Bounds on ground-state correlations in the spinless t–V model on the zigzag ladder at n = 1/2

Spinless fermions move on an infinite one-dimensional lattice. The bonds are of two types:
  α (first neighbours): j–(j+1), with t = 1, V = 2
  β (second neighbours): j–(j+2), with t = 0.8, V = 1.6
Each site has four bonds.

  H = Σ_bonds [−t T_ij + V q_i q_j],

with T_ij = c†_i c_j + h.c. and q_i = n_i − ½. There are n = 1/2 fermions per site, and e is the ground-state energy per site. What can be proved about ⟨q_0 q_1⟩ and ⟨T_02⟩ and about other local means, in any ground state averaged over the translations and point symmetries of H?

Bounds and proved ranges are rounded outwards (lower ends down, upper ends up). Percentages and ratios come from the printed numbers.

The state's expectation values (moments) have the given density, and obey four more kinds of constraint. Minimizing and maximizing a mean over all symmetric moments that do so is a semidefinite program, whose dual certifies the range.

Positivity: ⟨O†O⟩ ≥ 0 for every O on one bond, and for all linear combinations of the following. Operators are taken from windows: those of radius 0 to 4, counted in bonds, around the sites 0 1 2 3 hold 4, 8, 12, 16 and 20 sites. The largest supplies c_i. That of radius 3 supplies n_i; c†_i c_j; c_i c_j; q_i c_j; q_i c_l. Here a pair i, j is a bond; l is two bonds from i. Adjoints are included. Positivity is also imposed for all O on the sites 0 1 2 3 4 5. These involve 778 moments and give e ≥ −0.9205.

Energy: a ground state lies below every trial state. Uncorrelated sites, filled at random, have energy 0. A Hartree–Fock state in a quadrupled cell (densities that differ by up to 0.40 on equivalent sites) gives e ≤ −0.8671. Matrix-product states of bond dimension 16, 40 and 100 give e ≤ −0.8905, −0.8921 and −0.8924. So the moments' energy is held below −0.8924.

Stationarity: ⟨[H, O]⟩ = 0 for every number-conserving O. A search among O of low degree gave nine independent equations with no new moments, raising the bound to −0.9199.

Stability: the state is a ground state of H − μN for some chemical potential μ, so ⟨O†[H − μN, O]⟩ ≥ 0. This is imposed for linear combinations of one-site operators from the window of radius 3. Since μ is unknown, they have to conserve N. For Hermitian O it is the sum rule ⟨[O, [H, O]]⟩ ≥ 0:
  O = q_0 gives 2⟨T_01⟩ + 1.6⟨T_02⟩ ≥ 0.

The table has the proved ranges as constraints are added, and then as some are weakened again.
constraints | ⟨q_0 q_1⟩ | ⟨T_02⟩ | seconds
single bonds and energy | −0.250 to 0.202 | −1.000 to 1.000 | <0.1
positivity and energy | −0.096 to −0.017 | 0.122 to 0.541 | 8
+ stationarity | −0.089 to −0.024 | 0.128 to 0.539 | 9
+ stability | −0.089 to −0.024 | 0.128 to 0.539 | 9
all four, with the mean-field ceiling −0.8671 | −0.107 to −0.016 | 0.004 to 0.579 | 9
no energy ceiling | −0.169 to 0.250 | −0.174 to 0.630 | 7
no energy ceiling and no stability | −0.172 to 0.250 | −0.594 to 0.630 | 7
For ⟨q_0 q_1⟩, stationarity narrows the range by 18%. With no ceiling it is 6.4 times as wide. For ⟨T_02⟩, stationarity narrows the range by 1.9%. With no ceiling it is 2.0 times as wide, and there stability cuts 34% of the range.

With all constraints, the proved ranges are these, beside uncertified values.
mean | bonds apart | proved range | best trial state | mean field
⟨T_02⟩ | 1 | 0.128 to 0.539 | 0.366 | 0.302
⟨T_01⟩ | 1 | 0.203 to 0.547 | 0.377 | 0.416
⟨T_03⟩ | 2 | −0.306 to −0.101 | −0.247 | −0.225
⟨T_04⟩ | 2 | −0.159 to 0.071 | 0.0005 | 0.000
⟨T_06⟩ | 3 | −0.113 to 0.249 | 0.135 | 0.099
⟨T_05⟩ | 3 | −0.229 to 0.125 | −0.111 | −0.075
⟨T_08⟩ | 4 | −0.227 to 0.196 | −0.001 | 0.000
⟨T_07⟩ | 4 | −0.163 to 0.243 | 0.008 | −0.003
⟨q_0 q_1⟩ | 1 | −0.089 to −0.024 | −0.052 | −0.051
⟨q_0 q_2⟩ | 1 | −0.138 to −0.032 | −0.074 | −0.067
⟨q_0 q_4⟩ | 2 | −0.038 to 0.105 | 0.031 | 0.039
⟨q_0 q_3⟩ | 2 | −0.032 to 0.048 | −0.005 | −0.020
⟨q_0 q_6⟩ | 3 | −0.122 to 0.100 | −0.027 | −0.043
⟨q_0 q_5⟩ | 3 | −0.101 to 0.066 | −0.003 | −0.002
⟨q_0 q_7⟩ | 4 | −0.107 to 0.123 | 0.003 | −0.00005
⟨q_0 q_8⟩ | 4 | −0.132 to 0.137 | 0.017 | 0.040

The ranges exclude none of the mean-field values. The energy itself is known to 3.1% of the 0.8924 gained over the uncorrelated sites: −0.9199 ≤ e ≤ −0.8924.